Closed-walk bounds for the Γ-matrix Kitaev model on the stacked prismatic pentagonal lattice, K = (1, 1, 1, 1, 1)

Eight-level systems, each with seven anticommuting Hermitian matrices Γ that square to 1, sit on the infinite stacked prismatic pentagonal lattice (identical layers directly above each other). Its 3D cell has three sites (A, B1, B2), and B2(−1,0,0) is B2 shifted by (−1,0,0) cells. Each cell's eight bonds form five symmetry classes:
class 1, K₁ = 1: B1–B2, B1–B2(−1,0,0) (in a layer, making chains)
class 2, K₂ = 1: A–B1, A–B2(0,−1,0) (in a layer, making three-site paths)
class 3, K₃ = 1: A–A(1,0,0) (in a layer, making chains)
class 4, K₄ = 1: B1–B1(0,0,1), B2–B2(0,0,1) (between layers, making chains)
class 5, K₅ = 1: A–A(0,0,1) (between layers, making chains)
A site uses a different Γ for each of its bonds in H = Σ K ΓᵢΓⱼ. Bound the ground-state energy per site, e, without assuming a flux sector.

Bounds are rounded outwards (lower ones down, upper ones up), and any percentage after “over” down. Gaps come from the printed bounds.

Kitaev's mapping turns H into free Majorana fermions with conserved bond signs uᵢⱼ = −uⱼᵢ = ±1. For the best signs, e = −⟨|ε|⟩/2, averaged over the eigenvalues ε of Mᵢⱼ = iKuᵢⱼ. Row sums show |ε| ≤ 6. The moments μₙ = ⟨εⁿ⟩ count closed walks, and odd loops cancel against their reverses. Let w₁, w₂, w₃ be the mean product of iu around these loops, from −1 (π flux) to 1:
w₁: A–B1–B1(0,0,1)–A(0,0,1), two squares a cell
w₂: B1–B2–B2(0,0,1)–B1(0,0,1), two squares a cell
w₃: A–A(1,0,0)–A(1,0,1)–A(0,0,1), one square a cell
With ΣK² = 6 at A and 5 at B1,
  μ₂ = 16/3
  μ₄ = 52 + (16/3)w₁ + (16/3)w₂ + (8/3)w₃
  μ₆ = 1840/3 + 144w₁ + 128w₂ + 80w₃ + 68v
where −1 ≤ v ≤ 1 averages the 17 further loops a cell that 6 steps can trace.

Cauchy–Schwarz gives e ≥ −√μ₂/2 ≥ −1.1548. An even polynomial that touches t = |ε| from above at 2 and 3 uses more:
  1116 + 583t² − 32t⁴ + t⁶ − 1500t = (t − 2)²(t − 3)²(31 + 10t + t²) ≥ 0.
Averaging gives 1500⟨|ε|⟩ ≤ 9524/3 − (80/3)w₁ − (128/3)w₂ − (16/3)w₃ + 68v, which is at most 9952/3, at w₁ = −1, w₂ = −1, w₃ = −1 and v = 1. So e ≥ −1244/1125 > −1.1058.

For a trial sector, take u = 1 along each bond as listed, but −1 on A–A(1,0,0), B1–B1(0,0,1), A(0,0,1)–B2(0,−1,1), B1(0,0,1)–B1(0,0,2), B1(0,1,0)–B2(−1,1,0), B1(0,1,1)–B2(0,1,1), A(0,1,1)–B1(0,1,1), A(0,1,1)–B2(0,0,1) and A(0,1,1)–A(1,1,1), repeated by (2,0,0), (1,−1,0) and (0,0,2). Then w₁ = −1, w₂ = −1 and w₃ = −1, and this sector has μ₄ = 116/3 and μ₆ = 988/3. Hölder's inequality gives e ≤ −√(μ₂³/μ₄)/2 ≤ −0.9903, and polynomials under |ε| of degree 8 and 32 give −1.0698 and −1.0948. An uncertified band sum is −1.0951.

Any even polynomial above |ε| on [0, 6] bounds e from below once every loop is given its worst flux. A linear program picks one of each degree, and Sturm's theorem checks it. The last two columns describe the uncertified optimum, and like the gap they use the loop relations.
degree | loop types | e ≥ | with loop relations | relative gap to −1.0948 | touches at t | w₁, w₂, w₃
2 | 0 | −1.1548 | −1.1548 | 5.5% | 2.3 | –
4 | 3 | −1.1383 | −1.1383 | 4.0% | 2.2, 6.0 | −1, −1, −1
6 | 11 | −1.1037 | −1.1037 | 0.81% | 1.7, 3.0 | −1, −1, −1
8 | 44 | −1.1037 | −1.1025 | 0.70% | 1.6, 3.0, 6.0 | −1, −1, −1
10 | 267 | −1.1037 | −1.0980 | 0.29% | 1.4, 2.6, 3.5 | −0.99, −0.99, −0.99
The 7832 loop relations at degree 10 are among the linear inequalities that follow when two loops' signs fix that of a third.

The best lower bound is the table's entry for degree 10 with loop relations, from a separate polynomial that isn't printed. So −1.0980 ≤ e ≤ −1.0948. At degree 10 with the loop relations, w₁ ≥ −0.85 would force e ≥ −1.0945, so over 92% of those squares have π flux; and w₂ ≥ −0.87 would force e ≥ −1.0945, so over 93% of those squares have π flux; and w₃ ≥ −0.7 would force e ≥ −1.0947, so over 85% of those squares have π flux.